Rotating before bounding: a multi-spin Ising model in a transverse field on an open chain of four sites

Each site has a spin ½ with Pauli matrices X, Y, Z, and a string is a product of these. Enclose the lowest eigenvalue E₀ of
  H = 2Z₁Z₂Z₃ + 2Z₂Z₃Z₄ − X₁ − 2X₂ − 2X₃ − X₄

Bounds, including intermediate ones, are rounded outwards (lower ones down, upper ones up). Percentages come from the rounded numbers as printed.

A sum Σ aP of mutually anticommuting strings squares to Σ a², so it is at least −√(Σ a²). Splitting the terms into such groups,
  −2X₂ + 2Z₁Z₂Z₃ ≥ −√(4 + 4) = −2√2
  −2X₃ + 2Z₂Z₃Z₄ ≥ −√(4 + 4) = −2√2
  −X₁ − X₄ ≥ −2 (term by term)
and E₀ ≥ −2 − 4√2 ≥ −7.6569.

A unitary U = exp(iθG/2) keeps the spectrum but changes this bound, so G and θ can be chosen to improve it. A string P that anticommutes with G becomes U†PU = cP + i·sPG, where c = cos θ and s = sin θ. G = Y₁Z₂Z₃ with c = 0.96, s = 0.28 sends
  2Z₁Z₂Z₃ → 1.92Z₁Z₂Z₃ + 0.56X₁, −X₁ → −0.96X₁ + 0.28Z₁Z₂Z₃, −2X₂ → −1.92X₂ − 0.56Y₁Y₂Z₃, −2X₃ → −1.92X₃ − 0.56Y₁Z₂Y₃
and gives H′ = 2.2Z₁Z₂Z₃ − 0.4X₁ + 2Z₂Z₃Z₄ − 1.92X₂ − 0.56Y₁Y₂Z₃ − 1.92X₃ − 0.56Y₁Z₂Y₃ − X₄.
G = Z₂Z₃Y₄ with c = 0.96, s = 0.28 sends
  2Z₂Z₃Z₄ → 1.92Z₂Z₃Z₄ + 0.56X₄, −1.92X₂ → −1.8432X₂ − 0.5376Y₂Z₃Y₄, −0.56Y₁Y₂Z₃ → −0.5376Y₁Y₂Z₃ + 0.1568Y₁X₂Y₄, −1.92X₃ → −1.8432X₃ − 0.5376Z₂Y₃Y₄, −0.56Y₁Z₂Y₃ → −0.5376Y₁Z₂Y₃ + 0.1568Y₁X₃Y₄, −X₄ → −0.96X₄ + 0.28Z₂Z₃Z₄
and gives H″ = 2.2Z₁Z₂Z₃ − 0.4X₁ + 2.2Z₂Z₃Z₄ − 0.4X₄ − 1.8432X₂ − 0.5376Y₂Z₃Y₄ − 0.5376Y₁Y₂Z₃ + 0.1568Y₁X₂Y₄ − 1.8432X₃ − 0.5376Z₂Y₃Y₄ − 0.5376Y₁Z₂Y₃ + 0.1568Y₁X₃Y₄.

Grouping again,
  −0.4X₁ − 0.5376Y₁Y₂Z₃ + 0.1568Y₁X₂Y₄ ≥ −0.689
  −1.8432X₂ + 2.2Z₁Z₂Z₃ − 0.5376Y₂Z₃Y₄ ≥ −2.92
  −1.8432X₃ − 0.5376Y₁Z₂Y₃ + 2.2Z₂Z₃Z₄ ≥ −2.92
  −0.4X₄ + 0.1568Y₁X₃Y₄ − 0.5376Z₂Y₃Y₄ ≥ −0.689
so E₀ ≥ −7.218.

For an upper bound, use the original H and start from the state with X₁ = X₂ = X₃ = X₄ = 1. Apply U in turn for
  G = Z₂Z₃Y₄, c₁ = 12/13, s₁ = −5/13
  G = Y₁Z₂Z₃, c₂ = 12/13, s₂ = −5/13
Only products of the fixed strings have nonzero means in the starting state, so ⟨Z₁Z₂Z₃⟩ = s₂ = −5/13, ⟨Z₂Z₃Z₄⟩ = s₁ = −5/13, ⟨X₁⟩ = c₂ = 12/13, ⟨X₂⟩ = ⟨X₃⟩ = c₁c₂ = 144/169, ⟨X₄⟩ = c₁ = 12/13. This gives ⟨H⟩ = 2·(−5/13) + 2·(−5/13) − 12/13 − 2·(144/169) − 2·(144/169) − 12/13 = −1148/169 ≤ −6.7928.

Hence −7.218 ≤ E₀ ≤ −6.7928, a gap of 6.3% of the trial energy's depth below the spectrum's mean (at 0). Numerically (uncertified) E₀ ≈ −6.8673, so the lower bound has 82% of the slack.